Cluster expansion of a lattice gas on the body-centred tetragonal lattice: how to share the energy among clusters

The infinite body-centred tetragonal lattice consists of the integer points (x, y, z) with all three coordinates even or all odd, with metric R² = x² + y² + 3z². Each site has an occupation n = 0 or 1, and H = Σ V nᵢnⱼ + Σ W nᵢnⱼnₖ − Σ μ nᵢ, counting each pair once, with couplings labelled by symmetry class. W₁ acts on every image of the triangle (0,0,0), (2,0,0), (1,1,1) (8 per site). W₂ acts on every image of the right triangle (0,0,0), (2,0,0), (0,2,0) (4 per site).

class | R² | example | pairs per site
1 | 4 | (0,0,0) to (2,0,0) | 2
2 | 5 | (0,0,0) to (1,1,1) | 4
3 | 8 | (0,0,0) to (2,2,0) | 2

Bound the ground-state energy per site, E₀, for (V₁, V₂, V₃, W₁, W₂, μ) = (10, −4, −7, 3, −4, 11), (4, 2, 1, 2, −1, 9) and (5, 3, 2, 1, 1, 24).

With spatial averages θ = ⟨n⟩, P = ⟨nᵢnⱼ⟩ and T = ⟨nᵢnⱼnₖ⟩, the energy per site is E = 2V₁P₁ + 4V₂P₂ + 2V₃P₃ + 8W₁T₁ + 4W₂T₂ − μθ. If a cluster's energy ε averages to E over its symmetry images, then E₀ ≥ min ε. Equal shares divide each coefficient by the number of such terms in the cluster. Optimized shares, from a linear program, move weight between terms that are congruent under the lattice's symmetries. Consistent marginals also allow differences of congruent products that are not in H, which average to zero too. Every bound is checked exactly on all states. The clusters need not be nested, and a site's letter also stands for its value.

sites | cluster | terms in θ, P₁, P₂, P₃, T₁, T₂ | states up to symmetry
6 | a (1,1,−1), b (0,0,0), c (2,0,0), d (0,2,0), e (2,2,0), f (1,1,1) | 6, 4, 8, 2, 8, 4 | 18
9 | a (0,−2,0), b (−2,0,0), c (0,0,0), d (2,0,0), e (0,2,0), f (−1,−1,1), g (1,−1,1), k (−1,1,1), l (1,1,1) | 9, 8, 12, 6, 16, 8 | 102
10 | a (0,−2,0), b (−2,0,0), c (0,0,0), d (2,0,0), e (0,2,0), f (−1,−1,1), g (1,−1,1), k (−1,1,1), l (1,1,1), m (0,0,2) | 10, 8, 16, 6, 20, 8 | 204
13 | a (0,0,0), b (2,0,0), c (0,2,0), d (2,2,0), e (1,−1,1), f (−1,1,1), g (1,1,1), k (3,1,1), l (1,3,1), m (0,0,2), o (2,0,2), p (0,2,2), r (2,2,2) | 13, 12, 24, 8, 32, 12 | 708

The 6-site cluster can be checked by hand. The table below lists its states up to symmetry, with their sums of the terms in θ, P₁, P₂, P₃, T₁, T₂, and their energies.
For (10, −4, −7, 3, −4, 11), equal shares for (θ, P₁, P₂, P₃, T₁, T₂) are (−11/6, 5, −2, −7, 3, −4), which gives ε₁ ≥ −67/3. Adding (5/3)(a + f) − (5/6)(b + c + d + e), which averages to 0, gives ε₁′ ≥ −62/3.
For (4, 2, 1, 2, −1, 9), equal shares are (−3/2, 2, 1, 1, 2, −1), which gives ε₂ ≥ −3. Adding (1/3)(a + f) − (1/6)(b + c + d + e), which averages to 0, gives ε₂′ ≥ −7/3.
For (5, 3, 2, 1, 1, 24), equal shares are (−4, 5/2, 3/2, 2, 1, 1), which gives ε₃ ≥ −9. Adding (6/5)(a + f) − (3/5)(b + c + d + e), which averages to 0, gives ε₃′ ≥ −36/5.

abcdef | sums of its terms | 6ε₁ | 6ε₁′ | 2ε₂ | 6ε₂′ | 2ε₃ | 10ε₃′
000000 | 0, 0, 0, 0, 0, 0 | 0 | 0 | 0 | 0 | 0 | 0
000001 | 1, 0, 0, 0, 0, 0 | −11 | −1 | −3 | −7 | −8 | −28
000010 | 1, 0, 0, 0, 0, 0 | −11 | −16 | −3 | −10 | −8 | −46
000011 | 2, 0, 1, 0, 0, 0 | −34 | −29 | −4 | −11 | −13 | −59
000110 | 2, 1, 0, 0, 0, 0 | 8 | −2 | −2 | −8 | −11 | −67
000111 | 3, 1, 2, 0, 1, 0 | −9 | −9 | 3 | 9 | −11 | −55
001100 | 2, 0, 0, 1, 0, 0 | −64 | −74 | −4 | −14 | −12 | −72
001101 | 3, 0, 2, 1, 0, 0 | −99 | −99 | −3 | −9 | −14 | −70
001110 | 3, 2, 0, 1, 0, 1 | −39 | −54 | −1 | −6 | −8 | −58
001111 | 4, 2, 3, 1, 2, 1 | −50 | −55 | 10 | 29 | −3 | −21
011110 | 4, 4, 0, 2, 0, 4 | −104 | −124 | 0 | −4 | 4 | −4
011111 | 5, 4, 4, 2, 4, 4 | −91 | −101 | 21 | 61 | 16 | 68
100001 | 2, 0, 0, 0, 0, 0 | −22 | −2 | −6 | −14 | −16 | −56
100011 | 3, 0, 2, 0, 0, 0 | −57 | −42 | −5 | −12 | −18 | −72
100111 | 4, 1, 4, 0, 2, 0 | −26 | −16 | 8 | 26 | −11 | −43
101101 | 4, 0, 4, 1, 0, 0 | −134 | −124 | −2 | −4 | −16 | −68
101111 | 5, 2, 6, 1, 4, 1 | −61 | −56 | 21 | 64 | 2 | 16
111111 | 6, 4, 8, 2, 8, 4 | −78 | −78 | 42 | 126 | 28 | 140

For (10, −4, −7, 3, −4, 11), take vacancies only where x + y + z ≡ 0 mod 4 (4-site cell, space group I4/mmm). Its moments (θ, P₁, P₂, P₃, T₁, T₂) are (3/4, 1/2, 1/2, 3/4, 1/4, 1/2), so E₀ ≤ −75/4. The table gives a lowest state of each cluster under equal shares, and its lower bounds. Gaps, in brackets, are relative to the ordering energy (a uniformly random configuration’s energy minus this one’s), −7 + 75/4 = 47/4. Consistent marginals gain nothing over optimized shares on these clusters.

sites | lowest state | equal | optimized
6 | 101101 | −67/3 (30%) | −62/3 (16%)
9 | 110111111 | −238/9 (65%) | −75/4
10 | 1101101101 | −761/30 (56%) | −75/4
13 | 1111110111111 | −340/13 (63%) | −75/4

So E₀ = −75/4. On 6 sites equal shares pick 101101, which, averaged over the cluster's symmetries, gives ⟨b⟩ = 1/2 but ⟨a⟩ = 1, although these are congruent.

For (4, 2, 1, 2, −1, 9), take particles only where x + y + z ≡ 0 mod 3 (3-site cell, space group C2/m). Its moments are (1/3, 0, 1/12, 1/6, 0, 0), so E₀ ≤ −2. Gaps, in brackets, are relative to the ordering energy, 3/2 + 2 = 7/2. Consistent marginals gain nothing over optimized shares on these clusters.

sites | lowest state | equal | optimized
6 | 100001 | −3 (29%) | −7/3 (9.5%)
9 | 000111000 | −8/3 (19%) | −2
10 | 1101100001 | −19/6 (33%) | −2
13 | 0001110000001 | −131/52 (15%) | −2

So E₀ = −2.

For (5, 3, 2, 1, 1, 24), take particles only where x − y ≡ 0 mod 4 (2-site cell, space group Cmmm). Its moments are (1/2, 0, 1/4, 1/2, 0, 0), so E₀ ≤ −7. Gaps, in brackets, are relative to the ordering energy, −4 + 7 = 3. Consistent marginals gain nothing over optimized shares on these clusters.

sites | lowest state | equal | optimized
6 | 100011 | −9 (67%) | −36/5 (6.7%)
9 | 010111100 | −35/4 (58%) | −7
10 | 1101100011 | −569/60 (83%) | −7
13 | 0011110100011 | −322/39 (42%) | −7

So E₀ = −7.

The linear programs for the two largest clusters took 0.09 s on 10 sites and 0.3 s on 13 sites.